Conditions for an energy difference from 2-RDM bounds: 9 electrons in 7 orbitals of NC···F···CH=CH₂ with F 3.51 Å from C2 and 1.37 Å from C4

The reacting complex NC···F···CH=CH₂, with F 3.51 Å from C2 and 1.37 Å from C4, in a straight line. It lies in the xy plane. Bond lengths in Å: C2–N 1.14. We keep 9 electrons in 7 localized ROHF/6-31G orbitals of the doublet, and freeze the other 28. Filled in the mean field: 1 = sp(N), 2 = pz(F), 3 = π(C2–N), 4 = πz(C2–N). Half filled: 5 = sp(C2). Empty: 6 = π*(C2–N), 7 = πz*(C2–N).

H = Σ h_pq E_pq + ½ Σ (pq|rs)(E_pq E_rs − δ_qr E_ps), where E_pq = a_p†a_q + b_p†b_q, and a and b annihilate up and down electrons. Our bounds are for this finite model, defined by these rounded integrals, with h_pq = h_qp, (pq|rs) = (qp|rs) = (rs|pq) and all others zero. All energies are in millihartree.
h11 = −3780, h22 = −2428, h33 = −3592, h44 = −3592, h55 = −3260, h66 = −3259, h77 = −3259, h15 = −39, h27 = 2, h36 = 268, h47 = 267
(11|11) = 743, (11|22) = 106, (11|33) = 489, (11|44) = 489, (11|55) = 316, (11|66) = 501, (11|77) = 501, (22|22) = 883, (22|33) = 127, (22|44) = 127, (22|55) = 165, (22|66) = 133, (22|77) = 133, (33|33) = 527, (33|44) = 485, (33|55) = 433, (33|66) = 530, (33|77) = 491, (44|44) = 527, (44|55) = 433, (44|66) = 491, (44|77) = 530, (55|55) = 656, (55|66) = 479, (55|77) = 479, (66|66) = 556, (66|77) = 513, (77|77) = 556
(13|13) = 48, (14|14) = 48, (15|15) = 29, (16|16) = 63, (17|17) = 63, (34|34) = 21, (35|35) = 27, (36|36) = 162, (37|37) = 16, (45|45) = 27, (46|46) = 16, (47|47) = 162, (56|56) = 46, (57|57) = 46, (67|67) = 22
(11|15) = 84, (11|36) = −171, (11|47) = −171, (22|15) = −11, (22|27) = −2, (22|36) = 18, (22|47) = 18, (33|15) = 8, (33|36) = −39, (33|47) = −35, (44|15) = 8, (44|36) = −35, (44|47) = −39, (55|15) = −60, (55|36) = 110, (55|47) = 110, (66|15) = 2, (66|36) = −23, (66|47) = −21, (77|15) = 2, (77|36) = −21, (77|47) = −23
(13|16) = −49, (13|35) = −3, (13|56) = −8, (14|17) = −49, (14|45) = −3, (14|57) = −8, (15|36) = −51, (15|47) = −51, (16|35) = −13, (16|56) = −13, (17|45) = −13, (17|57) = −13, (34|37) = −2, (34|46) = −2, (34|67) = 20, (35|56) = 31, (36|47) = 130, (37|46) = 16, (37|67) = −1, (45|57) = 31, (46|67) = −1

Let Δ be the energy of the lowest triplet with 8 electrons less that of the lowest doublet with 9, which is an ionization energy within these orbitals. The difference of two lower bounds only estimates Δ. A rigorous window takes each lower bound against the other state's upper bound, so its width is the sum of the two gaps. Which conditions narrow it? The variational 2-RDM (two-electron reduced density matrix) lower bound, or bootstrap, is a semidefinite program. Its unknowns are the one- and two-body moments (expectation values), and it minimizes ⟨H⟩ under conditions that the true state meets. The moments that it finds, the minimizer, need not be those of any state. They can be taken real, and averaged over spin rotations and the changes of orbitals' signs that leave H unchanged. For an open shell, averaging over rotations makes the program smaller but the bound weaker. We start with the sum rules ⟨N⟩ = 9, ⟨E_pq N⟩ = 9⟨E_pq⟩ and ⟨S²⟩ = ¾ for the doublet, or ⟨N⟩ = 8, ⟨E_pq N⟩ = 8⟨E_pq⟩ and ⟨S²⟩ = 2 for the triplet, and with ⟨O†O⟩ ≥ 0 for every O that removes two electrons (the P condition), adds two (Q) or moves one (G). At each step we try further conditions, going on to larger ones, up to a limit, if none gains much. We shortlist them by their results, and from that list keep for both states the cheapest that narrows the window at least two thirds as much as the best. Where a cost differs between the states we give the larger.

For orbital 1, say, α1 = a1†a1, β1 = b1†b1, α1′ = 1 − α1, n1 = E11, m1 = 2 − n1, q1 = n1 − 1, S1 is its spin, and z1, s1 and d1 project on zero, single and double occupation. Numbers are computed in floating point unless they are called proved. Proved bounds are rounded outwards. Unproved energies and gains can be off by 1 in their last digit, as we round them so that they add up. Working uses the printed numbers, an expectation value given without working uses the unrounded moments, and a 0 may be a small number rounded.

The upper bounds come from trial states. Their main configurations are given as the number of electrons in each orbital, with their weights rounded down.
With 9 electrons, the lowest doublet eigenvector is at −17803.970, with 2222100 88.7%, 2211111 2.1%, 2220102 1.8%, 2202120 1.8%, 2221101 1.2%, 2212110 1.1%.
With 8 electrons, the lowest triplet eigenvector is at −17271.702, with 2221100 90.8%, 2201120 2.0%, 2210111 1.7%, 2211110 1.3%, 1221200 1.0%, 1211210 0.74%.
They put Δ at 532.268.

Step 1. P, Q and G leave gaps of 19.449 and 47.490. So the difference of the two lower bounds has an error of −28.041, and the window on Δ has width 66.939.

We look at the doublet. We show a few of the moments, rounded, in units of 10⁻³. We mostly pick ones that differ a lot from the trial state's, or that a test below depends on.
moment | meaning | trial state | minimizer
q5 | excess electrons in sp(C2) | 21 | 69
s5 | sp(C2) singly occupied | 977 | 927
n6n7 | electrons in π*(C2–N) times electrons in πz*(C2–N) | 34 | 85
q5n6 | excess electrons in sp(C2) times electrons in π*(C2–N) | 6 | −22
S3·S5 | spin correlation of π(C2–N) and sp(C2) | −6 | 7
E63 | an electron from π(C2–N) to π*(C2–N) | −11 | −22
E73E64 | electrons from π(C2–N) to πz*(C2–N) and from πz(C2–N) to π*(C2–N) | 27 | 105
Against the trial state, the minimizer changes the terms of H that move no electrons by +23.34. Among the others, it saves most on moving two electrons from π(C2–N) and πz(C2–N) to π*(C2–N) and πz*(C2–N) (−14.99), then an electron from π(C2–N) to π*(C2–N) (−7.03), then an electron from πz(C2–N) to πz*(C2–N) (−6.96).

To find the numbered tests, we scan thousands of simple inequalities at the minimizer, and pick a few that it breaks, favouring short ones with a large estimated gain.

(1) An odd number of electrons in sp(N), π*(C2–N) and πz*(C2–N) leaves a net spin. With Y = m1 − 2 q5 − n6 − n7 + 1 and T = S1 − S6 − S7, Y + 2Tz is odd, so its square is at least 1, and averaging over rotations gives 3Y² + 4T² ≥ 3.
⟨Y²⟩ = ⟨5 + 3 m1 − 4 q5 − n6 − n7 + 2 z1 − 4 s5 + 2 d6 + 2 d7 − 4 m1q5 − 2 m1n6 − 2 m1n7 + 4 q5n6 + 4 q5n7 + 2 n6n7⟩ = 5000 + 3(48) − 4(69) − 99 − 99 + 2(11) − 4(927) + 2(42) + 2(42) − 4(26) − 2(38) − 2(38) + 4(−22) + 4(−22) + 2(85) = 890
⟨T²⟩ = ⟨¾ s1 + ¾ s6 + ¾ s7 − 2 S1·S6 − 2 S1·S7 + 2 S6·S7⟩ = ¾(26) + ¾(15) + ¾(15) − 2(3) − 2(3) + 2(−8) = 14
⟨3Y² + 4T² − 3⟩ = 3(890) + 4(14) − 3000 = −274, which is impossible. The trial state gives 195. Mixing in 274/469 ≈ 58% of the trial state would repair it, so alone it can close at most that much of the gap.

We look at the triplet.
moment | meaning | trial state | minimizer
d6 | π*(C2–N) doubly occupied | 24 | 41
q4 | excess electrons in πz(C2–N) | −18 | 452
s4 | πz(C2–N) singly occupied | 967 | 523
m3n6 | holes in π(C2–N) times electrons in π*(C2–N) | 125 | 178
E74² | a pair from πz(C2–N) to πz*(C2–N) | 0 | −211
Against the trial state, the minimizer changes the terms of H that move no electrons by +54.05. Among the others, it saves most on moving a pair from πz(C2–N) to πz*(C2–N) (−34.14), then an electron from πz(C2–N) to πz*(C2–N) (−24.33), then two electrons from π(C2–N) and πz(C2–N) to π*(C2–N) and πz*(C2–N) (−23.93).

(2) X = m3 − n6, or 2 less the electrons in π(C2–N) and π*(C2–N), takes integer values, so X² ≥ X.
⟨X⟩ = ⟨m3 − n6⟩ = 544 − 97 = 447
⟨X²⟩ = ⟨m3 + n6 + 2 z3 + 2 d6 − 2 m3n6⟩ = 544 + 97 + 2(12) + 2(41) − 2(178) = 391
⟨½X(X − 1)⟩ = ½(391) − ½(447) = −28, which is impossible. The trial state gives 7.5. So alone it can close at most 28/35.5 ≈ 79% of the gap.

(3) W = S5·S6 − 2 S4·S6 vanishes unless π*(C2–N) has an unpaired electron. If only orbital 5 has one too, W ≥ −¾, and if only 4 has, W ≥ −½. If both have, W is −¼ in the quartet and ¼ ± ½√7 in the doublets. So, rounding down, W ≥ −(9/8) s6.
⟨(9/8) s6 + S5·S6 − 2 S4·S6⟩ = (9/8)(14) + (−21) − 2(15) ≈ −35, which is impossible. The trial state gives 30. So alone it can close at most 35/65 ≈ 54% of the gap.

Erdahl's T1 condition is ⟨O†O + OO†⟩ ≥ 0 for any sum O of products of three annihilators. The three-body terms cancel. T2 is like T1, but for products of a creator followed by two annihilators. Three sets in braces give the orbitals for each of O's three factors. Doublet or quartet limits O to that spin. We can ask that a few orbitals have a positive reduced density matrix, with only the electron numbers and spins that the other orbitals can complete. Its higher moments are new unknowns, shared with any other condition on those orbitals.
A condition's cost is its number of Lagrange multipliers: one for an equation or inequality, and r(r + 1)/2 for each spin block with r rows, which makes 3724 for P, Q and G. Its gain is the rise in the bound when we add it and solve again.
To search for good orbitals for a type of condition, we estimate the gains of many choices for one state, solve with up to three of the most promising, and list the best for that state. Other candidates may just take the orbitals of a numbered test. In all we solve with 17 conditions, and list 11.
condition | cost | doublet's gain | triplet's gain | error | width
(1) alone | 1 | 0.985 | 0.000 | −29.026 | 65.954
(2) alone | 1 | 0.000 | 0.787 | −27.254 | 66.152
(3) alone | 1 | 0.021 | 0.397 | −27.665 | 66.521
(2) for every choice of orbitals | 21 | 0.000 | 1.638 | −26.403 | 65.301
density matrix of {4,5,6} | 104 | 1.178 | 0.491 | −28.728 | 65.270
T1 on {3,5}{5,6}{1,3,6} | 130 | 3.476 | 8.507 | −23.010 | 54.956
quartet T1 | 630 | 2.194 | 1.817 | −28.418 | 62.928
T2 on {3,6,7}†{6,7}{3,4,6,7} | 786 | 3.490 | 6.265 | −25.266 | 57.184
density matrix of {1,5,6,7} | 878 | 5.079 | 2.957 | −30.163 | 58.903
density matrix of {1,3,5,6} | 878 | 6.835 | 14.905 | −19.971 | 45.199
density matrix of {3,4,6,7} | 878 | 6.005 | 21.657 | −12.389 | 39.277
We keep the density matrix of {3,4,6,7}, and the gaps become 13.444 and 25.833.

Step 2. The triplet has the larger gap.
moment | meaning | trial state | minimizer
q4 | excess electrons in πz(C2–N) | −18 | 465
s4 | πz(C2–N) singly occupied | 967 | 469
m3n6 | holes in π(C2–N) times electrons in π*(C2–N) | 125 | 146
S3·S5 | spin correlation of π(C2–N) and sp(C2) | 1 | 120
E74² | a pair from πz(C2–N) to πz*(C2–N) | 0 | −185

The negative eigenvalues of the whole T1 matrix, over spin orbitals, add up to −274 in those units, with most weight on products of the orbitals 356 (9%), 457 (9%), 136 (9%) and 147 (8%). Those of T2 add up to −710, led by 1†55 (5%), 5†36 (5%), 5†47 (5%) and 5†15 (4%).

(4) This tests the amplitude for moving an electron from π(C2–N) to π*(C2–N) with the T1 operators u = a3b5a6, v = b3a5a6 and w = a3b3a5, writing (u,v) for ⟨u†v + vu†⟩.
(u,u) = ⟨α3β5α6 + α3′β5′α6′⟩ = ⟨¼ m3 + ¼ n6 − ¼ m3q5 − ¼ m3n6 + ¼ q5n6 − ⅓ S3·S5 + ⅓ S3·S6 − ⅓ S5·S6⟩ = ¼(523) + ¼(93) − ¼(24) − ¼(146) + ¼(8) − ⅓(120) + ⅓(−16) − ⅓(−4) = 69.5
(v,v) = ⟨β3α5α6 + β3′α5′α6′⟩ = ⟨¼ m3 + ¼ n6 − ¼ m3q5 − ¼ m3n6 + ¼ q5n6 − ⅓ S3·S5 − ⅓ S3·S6 + ⅓ S5·S6⟩ = ¼(523) + ¼(93) − ¼(24) − ¼(146) + ¼(8) − ⅓(120) − ⅓(−16) + ⅓(−4) = 77.5
(w,w) = ⟨α3β3α5 + α3′β3′α5′⟩ = ⟨½ − ½ m3 + ½ q5 + z3 − ½ m3q5⟩ = 500 − ½(523) + ½(35) + 33 − ½(24) = 277
(u,v) = ⟨−a3†b5†b3a5⟩ = ⟨⅔ S3·S5⟩ = ⅔(120) = 80
(u,w) = ⟨a6†b5†b3a5⟩ = ⟨⅙ E63 + ⅙ E63q5 + ⅓ E53E65⟩ = ⅙(−78) + ⅙(−29) + ⅓(−51) ≈ −35
(v,w) = ⟨−a6†a3β3′ + a6†a3α5⟩ = ⟨⅙ E63 − ½ E63m3 + ⅙ E63q5 − ⅙ E53E65⟩ = ⅙(−78) − ½(−20) + ⅙(−29) − ⅙(−51) ≈ 0.7
For O = 6u − 6v + w, (O,O) = 36(69.5) + 36(77.5) + 277 − 72(80) + 12(−35) − 12(0.7) ≈ −619, which is impossible. The trial state gives 762. So alone it can close at most 619/1381 ≈ 45% of the gap.

(5) The spin of sp(C2) can couple to πz(C2–N) only while that holds one electron, and S4·S5 is −¾ in a singlet and ¼ in a triplet. So S4·S5 ≤ ¼ s4.
⟨¼ s4 − S4·S5⟩ = ¼(469) − 123 = −5.75, which is impossible. The trial state gives 9.5. So alone it can close at most 5.75/15.25 ≈ 38% of the gap.

Braces limit O to some orbitals.
We solve with 14 conditions, and list 8.
condition | cost | doublet's gain | triplet's gain | error | width
(5) alone | 1 | 0.000 | 0.091 | −12.298 | 39.186
(4) alone | 1 | 0.000 | 0.374 | −12.015 | 38.903
density matrix of {4,5} | 15 | 0.000 | 0.091 | −12.298 | 39.186
T1 on {3,5,6} | 37 | 1.353 | 0.572 | −13.170 | 37.352
T2 on {3,5,6} | 423 | 1.730 | 0.348 | −13.771 | 37.199
T2 on {1,5}†{3,4,7}{3,4,6,7} | 543 | 2.277 | 1.465 | −13.201 | 35.535
quartet T1 | 630 | 0.142 | 0.108 | −12.423 | 39.027
T1 on {1,5}{4,5,6}{1,3,4,6,7} | 925 | 3.176 | 5.861 | −9.704 | 30.240
We keep T1 on {1,5}{4,5,6}{1,3,4,6,7}, and the gaps become 10.268 and 19.972.

Step 3. The triplet has the larger gap.
moment | meaning | trial state | minimizer
m3 | holes in π(C2–N) | 83 | 554
q4 | excess electrons in πz(C2–N) | −18 | 460
s4 | πz(C2–N) singly occupied | 967 | 484
E74 | an electron from πz(C2–N) to πz*(C2–N) | −20 | −68
E74² | a pair from πz(C2–N) to πz*(C2–N) | 0 | −172

T2′ extends T2 by letting each of its two squares add its own single annihilators, on any of the same orbitals, to O.
We solve with 28 conditions, and list 11. From a long list like this one we also drop some at random, but never the best of all for that state.
condition | cost | doublet's gain | triplet's gain | error | width
T2 on {4,5,7} | 423 | 0.756 | 0.231 | −10.229 | 29.253
T2 on {3,5,6} | 423 | 0.639 | 0.234 | −10.109 | 29.367
T1 on {1,5}{3,4,6,7}{3,4,6,7} | 606 | 2.756 | 0.421 | −12.039 | 27.063
density matrix of {1,3,5,6} | 878 | 2.277 | 4.387 | −7.594 | 23.576
doublet T2 on {1,4,5,7}†{4,5}{1,5,7} | 990 | 0.849 | 0.662 | −9.891 | 28.729
T2′ on {1,3,4,6,7}†{5}{3,4,5,6,7} | 1863 | 2.449 | 2.605 | −9.548 | 25.186
T1 on {1,5,7}{1,3,4,6,7}{3,4,5,6,7} | 2143 | 3.166 | 1.174 | −11.696 | 25.900
T2 on {1,4,5,7} | 2380 | 1.156 | 0.811 | −10.049 | 28.273
T1 on {1,3,4,5,6,7} | 2695 | 3.884 | 1.280 | −12.308 | 25.076
T2′ on {1,4,5,7} | 2928 | 1.371 | 1.233 | −9.842 | 27.636
quartet T2 on {1,3,4,5,6,7} | 4095 | 2.078 | 0.094 | −11.688 | 28.068
We keep the density matrix of {1,3,5,6}, and the gaps become 7.991 and 15.585.

Step 4. The triplet has the larger gap.
moment | meaning | trial state | minimizer
m3 | holes in π(C2–N) | 83 | 744
q4 | excess electrons in πz(C2–N) | −18 | 639
s4 | πz(C2–N) singly occupied | 967 | 300
E74 | an electron from πz(C2–N) to πz*(C2–N) | −20 | −71
E74² | a pair from πz(C2–N) to πz*(C2–N) | 0 | −225

We solve with 8 conditions, and list 5.
condition | cost | doublet's gain | triplet's gain | error | width
quartet T1 | 630 | 0.000 | 0.000 | −7.594 | 23.576
density matrix of {1,4,5,7} | 878 | 3.080 | 5.117 | −5.557 | 15.379
T1 on {4,5,7}{4,5,6,7}{1,3,5,6,7} | 1411 | 1.441 | 0.433 | −8.602 | 21.702
doublet T2 on {1,3,4,5,6,7}†{1,5}{3,4,5,7} | 4095 | 1.515 | 1.425 | −7.684 | 20.636
doublet T2 on {1,4,5,6,7}†{1,4,5}{4,5,6,7} | 5050 | 1.622 | 0.987 | −8.229 | 20.967
We keep the density matrix of {1,4,5,7}, and the gaps become 4.911 and 10.468.

In one more step we find no promising test that differs much from the earlier ones. We solve with 8 conditions, but the one that we would keep narrows the window by under 1%. We stop without it.

For comparison, P, Q and G would leave 7.395 and 25.226 with all of T1 at a cost of 6958, or 1.764 and 14.567 with all of T2′ at a cost of 74781.

For the member of the multiplet with Sz = S, which S₊ annihilates, instead of the average over rotations, P, Q and G alone would cost 10675 and leave an energy gap of 9.291 for the doublet and 14.606 for the triplet.

For the conditions that we kept, the Lagrange multipliers write H as a constant plus terms with nonnegative expectation values (a sum-of-squares certificate, too long to print). Rounding them and the trial states, checking in exact arithmetic and rounding the result outwards proves −17808.882 ≤ E(doublet) ≤ −17803.969 and −17282.170 ≤ E(triplet) ≤ −17271.701.
So 521.799 ≤ Δ ≤ 537.181.